Two-photon Rabi model with a Stark term: lowest level of a sector

A doublet (σz = ±1, σ₊ = σ₋† = |↑⟩⟨↓|) couples to an untruncated oscillator a. In units of a's quantum,
H = a†a + σz − 0.25σz a†a + 0.25(a² + a†²)(σ₊ + σ₋).
Enclose the lowest energy E among the states that H connects to |0,↓⟩ (no quanta).

Bounds are rounded outwards (lower ones down, upper ones up). Gaps, misses and percentage errors come from the printed numbers.

a²σ₊ annihilates |0,↓⟩, and a†²σ₊ and a†²σ₋ alternately generate |0,↓⟩, |2,↑⟩, |4,↓⟩, |6,↑⟩, |8,↓⟩, …. In this chain d(n) = ⟨n|H|n⟩ and β(n) = ⟨n−1|H|n⟩², counting sites from 0.
|4j,↓⟩: d(2j) = 4j − 1 + 0.25(4j) = 5j − 1, β(2j) = 0.0625(4j)(4j−1).
|4j+2,↑⟩: d(2j+1) = (4j+2) + 1 − 0.25(4j+2) = 3j + 2.5, β(2j+1) = 0.0625(4j+2)(4j+1).
Thus d = −1, 2.5, 4, 5.5, 9, 8.5, 14, 11.5, … and β = 0, 0.125, 0.75, 1.875, 3.5, 5.625, 8.25, 11.375, ….

For any weight q > 0, a link can lower the energy by at most qψ(n)² + (β/q)ψ(n−1)², by a completed square. So H ≥ diag R, with R(n) = d(n) − q(n) − β(n+1)/q(n+1) and q(0) = 0. The weights q(2j) = 0.625(4j) and q(2j+1) = 0.625(4j+2) give
R(2j) = 5j − 1 − 0.625(4j) − 0.1(4j+1) = 2.1j − 1.1,
R(2j+1) = 3j + 2.5 − 0.625(4j+2) − 0.1(4j+3) = 0.1j + 0.95.
So R = −1.1, 0.95, 1, 1.05, 3.1, … and E ≥ R(0) = −1.1.

Now keep sites 0 to 3 exact. Beyond site 3, R(n) ≥ R(5) = 1.15 ≥ x = −1.0372, so there the pivots of H − x, eliminated inwards by p(n) = d(n) − x − β(n+1)/p(n+1), are at least q(n). From q(4) = 5, rounding down:
p(3): 6.5372 − 3.5/5 → 5.8372
p(2): 5.0372 − 1.875/5.8372 → 4.7159
p(1): 3.5372 − 0.75/4.7159 → 3.3781
p(0): 0.0372 − 0.125/3.3781 → 0.0001
All are positive, so E ≥ −1.0372. The state ψ = (200, −21, 4, −1) has Σψ² = 40458 and Σdψ² = −40000 + 1102.5 + 64 + 5.5 = −38828, and the links subtract 2(4200√0.125 + 84√0.75 + 4√1.875) ≥ 3126.2, so ⟨H⟩ ≤ (−38828 − 3126.2)/40458 ≤ −1.0369.

The coupling lowers the level by S = d(0) − E ≈ 0.0370. Each row is a separate certificate, whose pivots keep more digits than the worked ones.
last site kept | lower (pivots) | upper (chain cut there) | gap/S | time
1 | −1.0386 | −1.0353 | 0.089 | 3 ms
2 | −1.03708 | −1.03689 | 0.0051 | 3 ms
3 | −1.037005 | −1.036992 | 3.5e-4 | 3 ms
4 | −1.03699852 | −1.03699790 | 1.7e-5 | 4 ms
5 | −1.036998347 | −1.036998292 | 1.5e-6 | 4 ms

The bound −1.1 misses by 170% of S, of which 37% is ⟨R⟩ − R(0) and 63% the dropped squares. Uncertified, ⟨a†a⟩ ≈ 0.0232 and ⟨σz⟩ ≈ −0.978.

Second-order perturbation theory about site 0 gives −1 − 0.125/3.5 ≈ −1.03571, which is too high by 3.5% of S. Fourth order adds (0.125/3.5²)(0.125/3.5 − 0.75/5) ≈ −0.00117, and the sum, −1.03688, is too high by 0.32% of S. Without the odd links (rotating-wave approximation) the lowest level is the unpaired |0,↓⟩, at −1, which is too high by 100% of S.

With the couplings scaled by λ, new round weights, and the miss and S taken from each row's upper bound:
λ | bound from the least R | E | its miss/S
0.25 | −1.00625 | [−1.00224, −1.00223] | 180%
0.5 | −1.02500 | [−1.00901, −1.00900] | 178%
1.5 | −1.3750 | [−1.0880, −1.0879] | 327%